Li₃⁸⁺ as a symmetric line: a lower bound from the local energy of a combination of Slater functions

An electron moves around these fixed nuclei, with positions (x, y, z) in bohr:
  1: charge 3 at (0, 0, 0)
  2: charge 3 at (0, 0, 0.5)
  3: charge 3 at (0, 0, −0.5)
E is the ground-state energy. In atomic units, without the constant repulsion between the nuclei, H = −∇²/2 + V, where V is the sum over the nuclei of −(charge)/(distance from the nucleus). Write Δ for ∇².
A variational calculation with many Gaussians gives E ≈ −16.214 (computed). The task is to prove a lower bound without a basis set.

Terms that are alike share a coefficient, and are written as sums:
  Σ is over all the nuclei
  Σ_A is over nucleus 1
  Σ_B is over nuclei 2 and 3
  Σ_K is over the pairs (1, 2) and (1, 3), 0.50 apart
  Σ_L is over the pair (2, 3), 1.0 apart
  Σ_T is over the triple (1, 2, 3)
Inside a sum, a, b and d are the electron's distances from the first, second and third nucleus. So |∇a| = 1 and Δa = 2/a, and c = ∇a·∇b is the cosine of the angle between the directions to the two nuclei. Also r² = x² + y² + z².

For a positive function P, which may have cusps but no kink across a surface, the local energy of φ = P is
  W = Hφ/φ = V − ΔP/(2P).
For any state ψ, integration by parts gives ⟨ψ|H − W|ψ⟩ = ∫|∇ψ − ψ∇φ/φ|²/2 ≥ 0, so E ≥ inf W (Barta's inequality). If P is a linear combination of fixed functions, W ≥ a given bound is one linear constraint on the coefficients for each point, so the best bound comes from linear programs, and needs no integrals. Only a few constraints are active. Adding a multiple of f to P changes W at the rate ((V − W)f − Δf/2)/P. The sum of these rates, weighted by the active constraints' Lagrange multipliers, is the rate at which the best bound starts to change, so it gives the coefficient's sign. The exception is an f that outgrows P far away, as a negative coefficient would then make P negative. Limits are for ε → 0⁺. Where W diverges, the constraint is that its leading coefficient is not negative, and the rates are those of that coefficient. The rates use the printed coefficients. Multipliers and optimized values are only computed. The multipliers add up to 1, apart from those where W diverges, and negligible ones are left out. “Proved” means that P > 0 and W ≥ the bound were verified for all configurations by interval arithmetic on boxes, with 1/r as a coordinate far away, and with each pole bounded through its coefficient. Proved bounds are rounded down, and the gaps and their percentages come from the bounds and E as printed.

Far away, W tends to −k²/2 if P falls off as exp(−kr), so the bound can only approach E if k ≤ √(−2E) ≈ 5.69. Start with equal orbitals on all the nuclei, P = Σ(exp(−5.3a)). At a nucleus, W has a pole with coefficient 5.3/P minus the charge. For one nucleus of each kind:
  nucleus 1: P ≈ 1.141, coefficient 1.645
  nucleus 2: P ≈ 1.076, coefficient 1.926
No pole is negative, and E ≥ −21.4 is proved, which leaves a gap of 5.2 to the computed E. W is lowest at (0, 0, 0.24), 0.24 from nucleus 1, which is constraint (1).

Each new term comes from a scan of simple ones, with exponents and constants sized from the variational calculation. Every candidate in turn is added, with all the coefficients roughly optimized, and is set aside if that fails or makes them very large. One of the rest is picked by how close its bound comes to the computed E, with a penalty for a long formula. The other candidates shown are sampled afterwards, favouring those that gain, but leaving out any that beat it or nearly tie. Pairs of the candidates shown are tried too, though some may be skipped. A pair is kept only if it looks clearly better than those tried that include the term picked and have no tiny coefficient. The search also tries dropping a term that it added earlier. These tries are reported only when they are adopted.

Round 1. About 70 candidates are tried for a term βf, including these:
  f = Σ_B(exp(−5.3a)/(0.3 + a)), Δf = Σ_B((−10.6/(a(0.3 + a)) + 28.09/(0.3 + a) − 2/(a(0.3 + a)²) + 10.6/(0.3 + a)² + 2/(0.3 + a)³) exp(−5.3a)).
  f = Σ_K(exp(−2.65a − 2.65b)), Δf = Σ_K((−5.3/a − 5.3/b + 14.045(1 + c)) exp(−2.65a − 2.65b)).
  f = Σ_L(exp(−2.65a − 2.65b)), Δf = Σ_L((−5.3/a − 5.3/b + 14.045(1 + c)) exp(−2.65a − 2.65b)).
  f = Σ_L(ab exp(−2.65a − 2.65b)), Δf = Σ_L((2a/b + 2b/a − 5.3a(2 + c) − 5.3b(2 + c) + 2c + 14.045ab(1 + c)) exp(−2.65a − 2.65b)). It outgrows P far away, so β ≥ 0.
  f = Σ_K(ab exp(−5a − 5b)), Δf = Σ_K((2a/b + 2b/a − 10a(2 + c) − 10b(2 + c) + 2c + 50ab(1 + c)) exp(−5a − 5b)).
With all the coefficients optimized again:
  f | rate at (1) | best β | bound
  Σ_B(exp(−5.3a)/(0.3 + a)) | −5.7 | −0.11 | −20.7
  Σ_K(exp(−2.65a − 2.65b)) | 6.2 | 10 | −17.8
  Σ_L(exp(−2.65a − 2.65b)) | 0.90 | 4.8 | −19.4
  Σ_L(ab exp(−2.65a − 2.65b)) | −0.11 | no gain (meaning under about 1% of what is left to gain)
  Σ_K(ab exp(−5a − 5b)) | 0.16 | 15 | −19.3
Keep Σ_K(exp(−2.65a − 2.65b)), so that P = Σ(exp(−5.3a)) + β Σ_K(exp(−2.65a − 2.65b)).
With β = 10, E ≥ −17.8 is proved, which leaves a gap of 1.6.
At the optimum, the active constraints are:
  (1) (0.34, 0, 0), 0.34 from nucleus 1: multiplier 1
  (2) (ε, 0, 0), on nucleus 1: the coefficient of 1/ε in W, multiplier 0.75

Round 2. About 60 candidates are tried for a term γf, including these:
  f = Σ_L(exp(−4.24a − 1.06b) + exp(−1.06a − 4.24b)), Δf = Σ_L((−8.48/a − 2.12/b + 1.1236(17 + 8c)) exp(−4.24a − 1.06b) + (−2.12/a − 8.48/b + 1.1236(17 + 8c)) exp(−1.06a − 4.24b)).
  f = Σ_K(b exp(−5.3a)), Δf = Σ_K((2/b − 10.6b/a + 28.09b − 10.6c) exp(−5.3a)). It outgrows P far away, so γ ≥ 0.
  f = Σ_K((a − b)² exp(−2.65a − 2.65b)), Δf = Σ_K((4(a − b)/a − 5.3(a − b)²/a − 4(a − b)/b − 5.3(a − b)²/b + 4(1 − c) + 14.045(1 + c)(a − b)²) exp(−2.65a − 2.65b)).
  f = Σ_K(ab exp(−7.5a − 7.5b)), Δf = Σ_K((2a/b + 2b/a − 15a(2 + c) − 15b(2 + c) + 2c + 112.5ab(1 + c)) exp(−7.5a − 7.5b)).
With all the coefficients optimized again:
  f | rates at (1), (2) | weighted sum | best γ | bound
  Σ_L(exp(−4.24a − 1.06b) + exp(−1.06a − 4.24b)) | −0.0038, −0.066 | −0.053 | −0.60 | −17.76
  Σ_K(b exp(−5.3a)) | 0.29, 0.36 | 0.56 | 2.8 | −17.04
  Σ_K((a − b)² exp(−2.65a − 2.65b)) | −0.015, 0.075 | 0.041 | 34 | −17.72
  Σ_K(ab exp(−7.5a − 7.5b)) | −0.0027, −0.0036 | −0.0054 | −46 | −17.68
Keep Σ_K(b exp(−5.3a)), so that P = Σ(exp(−5.3a)) + β Σ_K(exp(−2.65a − 2.65b)) + γ Σ_K(b exp(−5.3a)).
With γ = 2.8 and β = 6, E ≥ −17.06 is proved, which leaves a gap of 0.85.
At the optimum, the active constraints are:
  (1) (0.32, 0, 0.15), 0.35 from nucleus 1: multiplier 0.81
  (2) (0.17, 0, 0.57), 0.18 from nucleus 2: multiplier 0.19

Round 3. So far k = 5.3. Try other values in P = Σ(exp(−ka)) + β Σ_K(exp(−0.5ka − 0.5kb)) + γ Σ_K(b exp(−ka)), optimizing the coefficients for each:
  k = 4.1: −19.18
  k = 4.5: −17.48
  k = 4.9: −16.84
  k = 5.3: −17.04
  k = 5.6: −17.59
Keep k = 4.9, so that P = Σ(exp(−4.9a)) + β Σ_K(exp(−2.45a − 2.45b)) + γ Σ_K(b exp(−4.9a)).
With γ = 1.5 and β = 4.5, E ≥ −16.84 is proved, which leaves a gap of 0.63.
At the optimum, the active constraints are:
  (1) (0.23, 0, 0.12), 0.26 from nucleus 1: multiplier 0.94
  (2) (0.06, 0, 0.49), 0.061 from nucleus 2: multiplier 0.06

Round 4. About 60 candidates are tried for a term δf, including these:
  f = Σ_A(exp(−4.9a)), Δf = Σ_A((24.01 − 9.8/a) exp(−4.9a)).
  f = Σ_A(a² exp(−15a)), Δf = Σ_A((6 − 90a + 225a²) exp(−15a)).
  f = Σ_B(a³ exp(−4.9a)), Δf = Σ_B((12a − 39.2a² + 24.01a³) exp(−4.9a)). It outgrows P far away, so δ ≥ 0.
  f = Σ_A(a² exp(−10a)), Δf = Σ_A((6 − 60a + 100a²) exp(−10a)).
With all the coefficients optimized again:
  f | rates at (1), (2) | weighted sum | best δ | bound
  Σ_A(exp(−4.9a)) | 0.112, −1.72 | 0.0021 | no gain
  Σ_A(a² exp(−15a)) | 0.0066, −0.0049 | 0.0059 | 13 | −16.80
  Σ_B(a³ exp(−4.9a)) | −0.031, −0.23 | −0.043 | no gain
  Σ_A(a² exp(−10a)) | 0.035, −0.033 | 0.031 | 11 | −16.52
Keep Σ_A(a² exp(−10a)), so that P = Σ(exp(−4.9a)) + β Σ_K(exp(−2.45a − 2.45b)) + γ Σ_K(b exp(−4.9a)) + δ Σ_A(a² exp(−10a)).
With δ = 11, γ = 1.1 and β = 4.2, E ≥ −16.53 is proved, which leaves a gap of 0.32.
At the optimum, the active constraints are:
  (1) (0.154, 0, 0), 0.15 from nucleus 1: multiplier 0.5
  (2) (0.18, 0, 0.4), 0.21 from nucleus 2: multiplier 0.5

Round 5. About 60 candidates are tried for a term ηf, including these:
  f = Σ_A(a exp(−15a)), Δf = Σ_A((2/a − 60 + 225a) exp(−15a)).
  f = Σ_K((a + b)² exp(−2.45a − 2.45b)), Δf = Σ_K((4(a + b)/a − 4.9(a + b)²/a + 4(a + b)/b − 4.9(a + b)²/b + 4(1 + c) − 19.6(1 + c)(a + b) + 12.005(1 + c)(a + b)²) exp(−2.45a − 2.45b)). It outgrows P far away, so η ≥ 0.
  f = Σ_L(exp(−2.45a − 2.45b)/(a + b)), Δf = Σ_L((−4.9/(a(a + b)) − 4.9/(b(a + b)) + 12.005(1 + c)/(a + b) − 2/(a(a + b)²) − 2/(b(a + b)²) + 9.8(1 + c)/(a + b)² + 4(1 + c)/(a + b)³) exp(−2.45a − 2.45b)).
  f = Σ_A(exp(−15a)), Δf = Σ_A((225 − 30/a) exp(−15a)).
  f = Σ_A(a² exp(−15a)).
  f = Σ_K(ab exp(−5a − 5b)).
With all the coefficients optimized again:
  f | rates at (1), (2) | weighted sum | best η | bound
  Σ_A(a exp(−15a)) | 0.14, −0.021 | 0.060 | 1.6 | −16.47
  Σ_K((a + b)² exp(−2.45a − 2.45b)) | −0.83, −0.63 | −0.73 | no gain
  Σ_L(exp(−2.45a − 2.45b)/(a + b)) | −0.0932, 0.114 | 0.010 | 0.78 | −16.52
  Σ_A(exp(−15a)) | −1.0, −0.071 | −0.54 | −0.12 | −16.49
  Σ_A(a² exp(−15a)) | 0.032, −0.0054 | 0.013 | 2.9 | −16.50
  Σ_K(ab exp(−5a − 5b)) | 0.00032, 0.016 | 0.0082 | 5.5 | −16.49
Keep Σ_A(a exp(−15a)), so that P = Σ(exp(−4.9a)) + β Σ_K(exp(−2.45a − 2.45b)) + γ Σ_K(b exp(−4.9a)) + δ Σ_A(a² exp(−10a)) + η Σ_A(a exp(−15a)).
With η = 1.6, δ = 16.4, γ = 1 and β = 4.4, E ≥ −16.48 is proved, which leaves a gap of 0.27.
At the optimum, the active constraints are:
  (1) (0.33, 0, 0.14), 0.36 from nucleus 1: multiplier 0.61
  (2) (0.17, 0, 0.45), 0.18 from nucleus 2: multiplier 0.32
  (3) (0.08, 0, 0), 0.080 from nucleus 1: multiplier 0.07

Round 6. About 60 candidates are tried for a term ζf, including these:
  f = Σ_K((a + b)² exp(−2.45a − 2.45b)). It outgrows P far away, so ζ ≥ 0.
  f = Σ_L((a − b)² exp(−2.45a − 2.45b)), Δf = Σ_L((4(a − b)/a − 4.9(a − b)²/a − 4(a − b)/b − 4.9(a − b)²/b + 4(1 − c) + 12.005(1 + c)(a − b)²) exp(−2.45a − 2.45b)).
  f = Σ_A(a exp(−10a)), Δf = Σ_A((2/a − 40 + 100a) exp(−10a)).
  f = Σ_L(ab exp(−5a − 5b)), Δf = Σ_L((2a/b + 2b/a − 10a(2 + c) − 10b(2 + c) + 2c + 50ab(1 + c)) exp(−5a − 5b)).
With all the coefficients optimized again:
  f | rates at (1), (2), (3) | weighted sum | best ζ | bound
  Σ_K((a + b)² exp(−2.45a − 2.45b)) | 0.28, −0.75, −1.8 | −0.20 | no gain
  Σ_L((a − b)² exp(−2.45a − 2.45b)) | −0.082, 0.21, −0.088 | 0.011 | 0.66 | −16.468
  Σ_A(a exp(−10a)) | −0.029, −0.053, 0.11 | −0.027 | −0.67 | −16.458
  Σ_L(ab exp(−5a − 5b)) | 0.0028, −0.00041, −0.0077 | 0.0010 | 36 | −16.441
Keep Σ_L(ab exp(−5a − 5b)), so that P = Σ(exp(−4.9a)) + β Σ_K(exp(−2.45a − 2.45b)) + γ Σ_K(b exp(−4.9a)) + δ Σ_A(a² exp(−10a)) + η Σ_A(a exp(−15a)) + ζ Σ_L(ab exp(−5a − 5b)).
With ζ = 35, η = 1.6, δ = 14.3, γ = 0.88 and β = 3.89, E ≥ −16.45 is proved, which leaves a gap of 0.24.
At the optimum, the active constraints are:
  (1) (0.32, 0, 0.17), 0.36 from nucleus 1: multiplier 0.76
  (2) (0.08, 0, 0.43), 0.11 from nucleus 2: multiplier 0.16
  (3) (0.08, 0, 0), 0.080 from nucleus 1: multiplier 0.08

Round 7. About 60 candidates are tried for a term κf, including these:
  f = Σ_A(a exp(−10a)).
  f = Σ_L(exp(−2.45a − 2.45b)/(a + b)).
  f = Σ_L(exp(−4.9a − 2.45b) + exp(−2.45a − 4.9b)), Δf = Σ_L((−9.8/a − 4.9/b + 6.0025(5 + 4c)) exp(−4.9a − 2.45b) + (−4.9/a − 9.8/b + 6.0025(5 + 4c)) exp(−2.45a − 4.9b)).
  f = Σ_L(exp(−2.45a − 2.45b)), Δf = Σ_L((−4.9/a − 4.9/b + 12.005(1 + c)) exp(−2.45a − 2.45b)).
With all the coefficients optimized again:
  f | rates at (1), (2), (3) | weighted sum | best κ | bound
  Σ_A(a exp(−10a)) | −0.035, −0.085, 0.11 | −0.031 | −0.33 | −16.434
  Σ_L(exp(−2.45a − 2.45b)/(a + b)) | 0.055, 0.32, −0.48 | 0.055 | 2.1 | −16.393
  Σ_L(exp(−4.9a − 2.45b) + exp(−2.45a − 4.9b)) | 0.00091, 0.55, −0.31 | 0.064 | 2.8 | −16.347
  Σ_L(exp(−2.45a − 2.45b)) | 0.091, 0.052, −0.57 | 0.032 | 0.31 | −16.435
Keep Σ_L(exp(−4.9a − 2.45b) + exp(−2.45a − 4.9b)), so that P = Σ(exp(−4.9a)) + β Σ_K(exp(−2.45a − 2.45b)) + γ Σ_K(b exp(−4.9a)) + δ Σ_A(a² exp(−10a)) + η Σ_A(a exp(−15a)) + ζ Σ_L(ab exp(−5a − 5b)) + κ Σ_L(exp(−4.9a − 2.45b) + exp(−2.45a − 4.9b)).
With κ = 2.8, ζ = 110, η = 1.57, δ = 9.6, γ = 1.2 and β = 3.4, E ≥ −16.351 is proved, which leaves a gap of 0.14.
At the optimum, the active constraints are:
  (1) (0.31, 0, 0.39), 0.33 from nucleus 2: multiplier 0.63
  (2) (0.15, 0, 0.06), 0.16 from nucleus 1: multiplier 0.35
  (3) (0, 0, 0.45), 0.050 from nucleus 2: multiplier 0.02
  (4) (ε, 0, 0), on nucleus 1: the coefficient of 1/ε in W, multiplier 0.12

Round 8. About 50 candidates are tried for a term νf, including these:
  f = Σ_L((a − b)² exp(−2.45a − 2.45b)).
  f = Σ_A(a² exp(−4.9a)), Δf = Σ_A((6 − 29.4a + 24.01a²) exp(−4.9a)). It outgrows P far away, so ν ≥ 0.
  f = Σ_A(a² exp(−15a)).
  f = Σ_T((a + b + d) exp(−1.7a − 1.7b − 1.7d)).
  f = Σ_L((a − b) exp(−4.9a) + (b − a) exp(−4.9b)), Δf = Σ_L((2/a − 9.8(a − b)/a − 2/b + 9.8(c − 1) + 24.01(a − b)) exp(−4.9a) + (−2/a + 2/b − 9.8(b − a)/b + 9.8(c − 1) + 24.01(b − a)) exp(−4.9b)).
With all the coefficients optimized again:
  f | best ν | bound
  Σ_L((a − b)² exp(−2.45a − 2.45b)) | 1.4 | −16.333
  Σ_A(a² exp(−4.9a)) | no gain
  Σ_A(a² exp(−15a)) | 5.5 | −16.325
  Σ_T((a + b + d) exp(−1.7a − 1.7b − 1.7d)) | no gain
  Σ_L((a − b) exp(−4.9a) + (b − a) exp(−4.9b)) | 0.090 | −16.336
Keep Σ_A(a² exp(−15a)), so that P = Σ(exp(−4.9a)) + β Σ_K(exp(−2.45a − 2.45b)) + γ Σ_K(b exp(−4.9a)) + δ Σ_A(a² exp(−10a)) + η Σ_A(a exp(−15a)) + ζ Σ_L(ab exp(−5a − 5b)) + κ Σ_L(exp(−4.9a − 2.45b) + exp(−2.45a − 4.9b)) + ν Σ_A(a² exp(−15a)).
With ν = 5, κ = 3.3, ζ = 130, η = 1, δ = 6, γ = 1.2 and β = 3.36, E ≥ −16.328 is proved, which leaves a gap of 0.11.

In all, P = Σ(exp(−4.9a)) + 3.36 Σ_K(exp(−2.45a − 2.45b)) + 1.2 Σ_K(b exp(−4.9a)) + 6 Σ_A(a² exp(−10a)) + Σ_A(a exp(−15a)) + 130 Σ_L(ab exp(−5a − 5b)) + 3.3 Σ_L(exp(−4.9a − 2.45b) + exp(−2.45a − 4.9b)) + 5 Σ_A(a² exp(−15a))
gives E ≥ −16.328. The gap is 0.70% of the binding energy, −E.